Proving the ground-state spin of a seven-site cluster with 17 bonds as a hopping varies

The seven sites have one orbital each, and the 17 bonds are 1–2–…–7, 1–5, 1–6, 1–7, 2–6, 2–7, 3–5, 3–6, 3–7, 4–6, 4–7 and 5–7. The Hamiltonian is H = −t Σ hᵢⱼ + U Σ nᵢ↑nᵢ↓, where hᵢⱼ = Σσ (c†ᵢσ cⱼσ + h.c.) hops along a bond. Here t = 1 and U = 8, so energies are in units of t.

Let H(λ) be this Hamiltonian with the hopping on 4–6 and 4–7 multiplied by λ. E(S) is the finite model's lowest energy with four electrons and total spin S. Which spin is lowest at each point of 1.2 ≤ λ ≤ 2.4?

Lower bounds are rounded down, intervals where the spin is proved are rounded inwards, and those that contain a crossing outwards. Percentages come from the printed intervals.

Values on a grid prove nothing in between, but each E is a minimum of functions linear in λ, and so is concave. It therefore lies above the chord through any two lower bounds, between their points, and below the straight line ⟨H(λ)⟩ of any one trial state, whose slope is that state's hopping energy on the scaled bonds per unit λ. The lower bounds below come from verified Cholesky factorizations (the numbers of multiplets are 196 for S = 0 and 210 for S = 1; 0.2 s in all), and the lines from the lowest state at each point, rounded upwards.

λ | E(0) ≥ | line above E(0) | E(1) ≥ | line above E(1) | other spins ≥
1.2 | −9.1786 | −7.9473 − 1.026λ | −9.0637 | −7.5642 − 1.2495λ | −4.8985
1.78 | −9.8823 | −7.4269 − 1.3793λ | −9.8799 | −7.1294 − 1.5451λ | −5.5778
1.8 | −9.9099 | −7.4087 − 1.3895λ | −9.9109 | −7.1145 − 1.5535λ | −5.6022
2.4 | −10.8273 | −6.8441 − 1.6596λ | −10.9115 | −6.6554 − 1.7733λ | −6.3553

The lines above E(1) from λ = 1.8 and 2.4 meet at λ ≈ 2.0887, at a height of −10.3593. The nearest rival chord, under E(0), is at −10.3513 there and clears both ends too, so S = 1 on that whole interval. Between λ = 1.78 and 1.8, the chord under E(1) minus the line −7.4269 − 1.3793λ above E(0) goes from 0.002154 to −0.00126, which gives S = 0 from 1.78 up to 1.792. The points were chosen one at a time, each near the middle of a long stretch that was still open. Using every interval's chords and the lines from its two ends, they decide this much:

point added | proved | share of the range left open
1.2 and 2.4 | S = 0 on (1.2, 1.42); S = 1 on (2.19, 2.4) | 64%
1.8 | S = 0 on (1.2, 1.75); S = 1 on (1.8, 2.4) | 4.2%
1.78 | S = 0 on (1.2, 1.7931); S = 1 on (1.7949, 2.4) | 0.15%

The singlet and the triplet cross somewhere in 1.7931 ≤ λ ≤ 1.7949. At λ = 1.8 their lines' slopes are −1.3895 and −1.5535, so raising λ favours the triplet.